Moment hierarchy for the transverse-field Ising ferromagnet on the triangular lattice, h = 3.5

Spins 1/2 with Pauli matrices X, Y, Z sit on the infinite triangular lattice. Its 2D cell has one site (A), and A(1,0) is A shifted by (1,0) cells. Each cell's three bonds are equivalent, with J = −1: A–A(1,0), A–A(0,1), A–A(1,−1).
H = Σ J ZᵢZⱼ − h Σ Xᵢ counts each bond once, with h = 3.5. Bound the ground-state energy per site, e.

Bounds and proved ranges are rounded outwards (lower ends down, upper ends up). Gaps and percentages come from the printed numbers.

Let z be the mean of ⟨ZZ⟩ over the bonds and x that of ⟨X⟩ over the sites. Then e = −3z − 3.5 x. Squares give a first bound. Products are symmetrized, so that anticommuting strings cancel, and a string outside H is bounded by ±1.
Call A site 0 and A(1,0), A(−1,0), A(0,1), A(0,−1), A(1,−1), A(−1,1) sites 1 to 6, with T₁ = Z₀Z₁+Z₀Z₂+Z₀Z₃+Z₀Z₄+Z₀Z₅+Z₀Z₆ and T₂ = X₀. For V = −1.35 + 0.16 T₁ + T₂,
  0 ≤ V² = 1.8225 − 0.432 T₁ − 2.7 T₂ + 0.0256 T₁² + 0.32 T₁T₂ + T₂².
On average T₁ = 6z, T₂ = x, T₁² ≤ 24 + 12z, T₁T₂ = 0 and T₂² = 1, so −2.2848 z − 2.7 x ≥ −3.4369.
Multiplying by 35/27 gives e ≥ −4.45525 + R, with the remainder R = −0.03823 z (rounded away from zero). Since z ≤ 1, R ≥ −0.03823. So e ≥ −4.4935.

Any state bounds e from above. These repeat a unit along the given cell vectors, perhaps with commuting or disjoint gates on top, so that interval arithmetic can evaluate them on the infinite lattice.
optimized unit | repeated by | e ≤
one unentangled spin | (1,0) (0,1) | −4.0208
one spin with 3 commuting gates exp(−iθSᶻSᶻ), one a bond, in local axes | (1,0) (0,1) | −4.0398
one 16-site cluster | (3,2) (2,−4) | −4.0346
one 16-site cluster joined by three 4-site gates | (3,2) (2,−4) | −4.0398

The matrix ⟨P†Q⟩ over any list of operators is positive semidefinite in every state. A ground state averaged over symmetries keeps its energy, so entries can be equated under translations and 12 point operations, and many vanish or coincide by spin symmetries and time reversal. Optimizing over the remaining entries, or moments, is a semidefinite program, whose dual certificate is verified in interval arithmetic. The list is centred on A, with 1 included, and reach is the sum of an operator's sites' distances from the centre, in bonds. For example, with A, A(1,0), A(−1,0), A(0,1) as sites 0 to 3, the matrix's real part includes
P \ Q | Z₀ | Z₁ | Z₂ | Z₃ | iY₀
Z₀ | 1 | z | z | z | x
Z₁ | z | 1 | ⟨Z₁Z₂⟩ | z | 0
Z₂ | z | ⟨Z₁Z₂⟩ | 1 | ⟨Z₂Z₃⟩ | 0
Z₃ | z | z | ⟨Z₂Z₃⟩ | 1 | 0
iY₀ | x | 0 | 0 | 0 | 1

rung | operators added (how many) | moments | e ≥ | relative gap to −4.0398 | uncertified z, x | seconds
1 | X, Y, Z to reach 1 (21); H's own bond strings to reach 1 (6) | 13 | −4.1750 | 3.3% | 0.62, 0.66 | <0.1
2 | X, Y, Z to reach 3 (111); H's own bond strings to reach 5 (72) | 119 | −4.0973 | 1.4% | 0.63, 0.63 | 0.2
3 | other Pauli strings on bonds to reach 2 (96) | 297 | −4.0600 | 0.50% | 0.62, 0.62 | 0.4
4 | products of spins two steps apart to reach 2 (189) | 752 | −4.0533 | 0.33% | 0.63, 0.62 | 2
5 | X, Y, Z to reach 5 (273); other Pauli strings on bonds to reach 3 (240); products of spins two steps apart to reach 3 (405) | 2239 | −4.0474 | 0.19% | 0.63, 0.62 | 21
Three-spin products live on connected triples.

Starting from rung 4's −4.0533, each group of operators is either dropped or extended by one shell, and the extensions' gains were used to choose rung 5:
operators | e ≥ if dropped | next reach (how many) | moments | e ≥ if extended
X, Y, Z | −4.0590 | 4 (183) | 943 | −4.0510
H's own bond strings | −4.0544 | 6 (90) | 815 | −4.0533
other Pauli strings on bonds | −4.0590 | 3 (240) | 1100 | −4.0506
products of spins two steps apart | −4.0600 | 3 (405) | 1330 | −4.0506
three-spin products | absent | 2 (405) | 1565 | −4.0491
Dropping products of spins two steps apart costs most, 0.0067 or 50% of that rung's gap. Of the extensions that were run, that of three-spin products gains most, 0.0042 or 31% of that rung's gap.

Rung 5 raises the −4.4935 worked out above to −4.0474, with a separate certificate that isn't printed. So −4.0474 ≤ e ≤ −4.0398, which is 0.0190 to 0.0266 below the unentangled state's −4.0208. Quantum Monte Carlo on 900 sites at temperature 1/10 gives an uncertified −4.0410 ± 0.0011. Minimizing and maximizing a mean under rung 4 and e ≤ −4.0398 bounds it too.
symmetry-averaged mean | rung 5, uncertified | best trial state | proved range
z | 0.630 | 0.639 | 0.535 to 0.707
x | 0.616 | 0.607 | 0.548 to 0.696
ZZ on A–A(1,1) (2 steps) | 0.612 | not run | 0.504 to 0.698
ZZ on A–A(2,0) (2 steps) | 0.611 | not run | 0.500 to 0.697
ZZ on A–A(2,1) (3 steps) | 0.609 | not run | 0.497 to 0.698
ZZ on A–A(3,0) (3 steps) | 0.609 | not run | 0.493 to 0.698
ZZ on A–A(2,2) (4 steps) | 0.608 | not run | not run

At other values of h, rung 4 and a state with commuting gates, its repeating unit and angles chosen afresh for each row, give these bounds, beside the rung's uncertified means:
h | e ≥ | e ≤ | relative gap | z | x | ZZ on A–A(1,1)
0.5 | −3.0209 | −3.0208 | 0.0033% | 0.99 | 0.08 | 0.99
1.5 | −3.1886 | −3.1880 | 0.019% | 0.94 | 0.25 | 0.94
2.5 | −3.5291 | −3.5255 | 0.10% | 0.82 | 0.43 | 0.81
4.5 | −4.7771 | −4.7445 | 0.69% | 0.35 | 0.83 | 0.30
5.5 | −5.6799 | −5.6597 | 0.36% | 0.15 | 0.95 | 0.07
7.5 | −7.6184 | −7.6131 | 0.070% | 0.09 | 0.98 | 0.02